The mixture A₂B in a two-dimensional trap, with Coulomb forces

Two bosons A of mass 3 and one particle B of mass 2 move in ℝ², each with p²/2m + ½mx² (ħ = ω = 1). A pair at distance r has V = 0.5/r for AA and V = 1/r for AB. E is the ground-state energy.

Bounds, including those on the pairs' levels, are rounded outwards (lower ones down, upper ones up). The gap and its percentage come from the printed numbers.

The total mass is 6 + 2 = 8. Post's identity makes H − 1 a sum of pair terms ½wp² + ½kr² + V, with k = mm′/8 and w = (m + m′)²/(8mm′). Bazley's projection certifies their levels.
pair | number | k | w | √(wk) | first order | level ≥
AA | 1 | 9/8 | 1/2 | 0.7500 | 0.7500 + 1.0854 | 1.5915
AB | 2 | 3/4 | 25/48 | 0.6250 | 0.6250 + 1.9416 | 1.8855
So E ≥ 1 + 1.5915 + 2 × 1.8855 = 6.3625.

The internal kinetic energy of A₂ can be reshared, since any normalized mix of pᵢ − P/N, pⱼ − P′/N′ and two species' relative momentum is conjugate to r, with P and P′ their total momenta. A share s from N bosons of total mass M gives like pairs w = 4s/M, and n unlike pairs √w = Σ√(s(N − 1)²/Mn) + √((M + M′)²/8MM′n). A gives 0.74 (was 3/4) to AA and 0.26 (was 1/4) to AB (0.16 s to optimize).
pair | w, rounded down | √(wk) | first order | level ≥
AA | 0.74 × 2/3 ≥ 0.49333 | 0.7450 | 0.7450 + 1.0891 | 1.5876
AB | [√(0.26 × 1/12) + √(1/3)]² ≥ 0.52496 | 0.6275 | 0.6275 + 1.9378 | 1.8875
Now E ≥ 1 + 1.5876 + 2 × 1.8875 = 6.3626.

From above take exp(−½Σar²), with a = 0.71 for AA and 0.3 for AB. A pair has ⟨r²⟩ = R and ⟨1/r⟩ = √(π/R), where R is its resistance in a network of conductances a. Modes within A have stiffness 2 × 0.71 + 1 × 0.3 = 1.72. Energies are rounded up.
pair | R | (1/2)a(1/m + 1/m′) | (1/2)kR | ⟨V⟩ | all such pairs
AA | 2/1.72 ≈ 1.1628 | 0.2367 | 0.6541 | 0.8219 | 1.7127
AB | (1/2)/1.72 + 1/0.6000 ≈ 1.9574 | 0.1250 | 0.7341 | 1.2669 | 4.2520
With the centre of mass, E ≤ 6.9647.

So 6.3626 ≤ E ≤ 6.9647. The gap 0.6021 is 18% of the trial state's Σ|⟨V⟩| = 3.36, and resharing gained little. Gaussians of the unrounded widths overshoot the reshared levels by totals of 0.1005 for AA and 0.4952 for AB, leaving 0.0064 for the trial state's extra kinetic energy and rounding.

Scaling every V gives:
V for AB | A's share to AB | Post | reshared | upper
0.2/r | 0.22 | 3.888 | 3.888 | 3.936
4/r | 0.26 | 12.053 | 12.053 | 14.923